Particular solutions in a convex heptagon

The vertices are A(1, 0), B(2, 0), C(5, 1), D(7, 2), E(6, 5), F(3, 4) and G(0, 2), anticlockwise. Enclose the lowest eigenvalues of the continuum −∇² with hard walls.

Bounds are rounded outwards (lower ones down, upper ones up), and the relative error ε is rounded up.

In polar coordinates about a corner, with θ = 0 on the next side and continuous across the polygon, write [ν] = J_ν(1.07r) sin νθ. If ν is a multiple of 180°/angle, this vanishes on both adjacent sides. The sum u of the terms below solves −∇²u = 1.07²u exactly, and is fitted to be small on the walls. Every fit starts from an accurate finite-element estimate of the level.

corner | angle | terms | r, θ at (4, 2.5) | value there
A | 116.57° | 2.9[1.544] + 2.8[3.088] | 3.905, 39.8° | 1.3625
B | 161.57° | 0.8[1.114] − 3.26[2.228] − 3.1[3.342] | 3.202, 32.9° | −2.2710
C | 171.87° | 0.59[1.047] + 1.7[2.095] − 4.21[3.142] | 1.803, 97.1° | 0.4621
D | 98.13° | −0.11[1.834] + 0.84[3.669] | 3.041, 62.1° | −0.1860
E | 90° | 3.6[2] + 2.23[4] | 3.202, 32.9° | 1.8559
F | 164.74° | 1.95[1.093] + 0.23[2.185] + 3.43[3.278] | 1.803, 90.0° | 0.8222
G | 97.13° | −1.4[1.853] + 2.21[3.707] | 4.031, 70.6° | −1.0458

side | u at its midpoint, corner by corner | proved bound on its size along the side
AB | −0.2965 − 0.0784 − 0.6588 + 1.0883 − 0.0508 = 0.0038 | 0.0077
BC | 0.8336 − 0.0660 − 0.2766 − 0.4753 − 0.0172 = −0.0015 | 0.016
CD | 0.2055 − 0.2421 + 0.3888 − 0.4832 + 0.1302 = −0.0008 | 0.013
DE | −0.8561 − 0.2038 − 0.3769 + 1.2656 + 0.1693 = −0.0019 | 0.0069
EF | −0.8284 − 0.7495 + 1.5689 + 0.2246 − 0.2136 = 0.0020 | 0.012
FG | 0.1676 + 1.1276 − 1.4479 − 0.1539 + 0.3044 = −0.0022 | 0.015
GA | 0.923 − 1.667 − 0.017 − 0.381 + 1.145 = 0.003 | 0.023

On the disc of radius 1.7 about (4, 2.5), the angular mean of u is 1.000 J₀(1.07r), whose square integrates to 1.000²π×1.7²(J₀² + J₁²), with J₀ = 0.329 and J₁ = 0.582 at the rim. So ‖u‖ ≥ 2.01. Then ε = (wall maximum)√area/‖u‖ ≤ 0.023√20.5/2.01 ≤ 0.052, and Moler–Payne puts a level between 1.07²/(1 ± ε), in [1.08, 1.21]. It is λ₁, since finite elements prove λ₂ ≥ 1.92. Longer sums, with the wavenumber refitted, give:

terms | relative error ε | lower | upper | time
24 | 0.0057 | 1.134 | 1.148 | 0.3 s
32 | 0.00050 | 1.1401 | 1.1413 | 0.4 s
40 | 1.4×10⁻⁵ | 1.140712 | 1.140745 | 0.5 s
48 | 3.9×10⁻⁶ | 1.1407236 | 1.1407326 | 0.6 s

With one corner left out and all 40 terms placed at the others, ε is 0.030 without F (ν = 1.093), 0.016 without C (ν = 1.047), 0.0097 without B (ν = 1.114), 0.0041 without A (ν = 1.544), 0.0015 without D (ν = 1.834), 0.0012 without G (ν = 1.853) and 5.0×10⁻⁵ without E (ν = 2).

Higher levels are enclosed in the same way, and numbered by finite-element bounds on their neighbours.

level | the one before ≤ | the next ≥ | ε, 48 terms | enclosure
2 | 1.15 | 3.08 | 4.7×10⁻⁶ | 1.937664 to 1.937684
3 | 1.94 | 3.71 | 4.5×10⁻⁵ | 3.11919 to 3.11948
4 | 3.12 | 4.68 | 6.5×10⁻⁵ | 3.76531 to 3.76581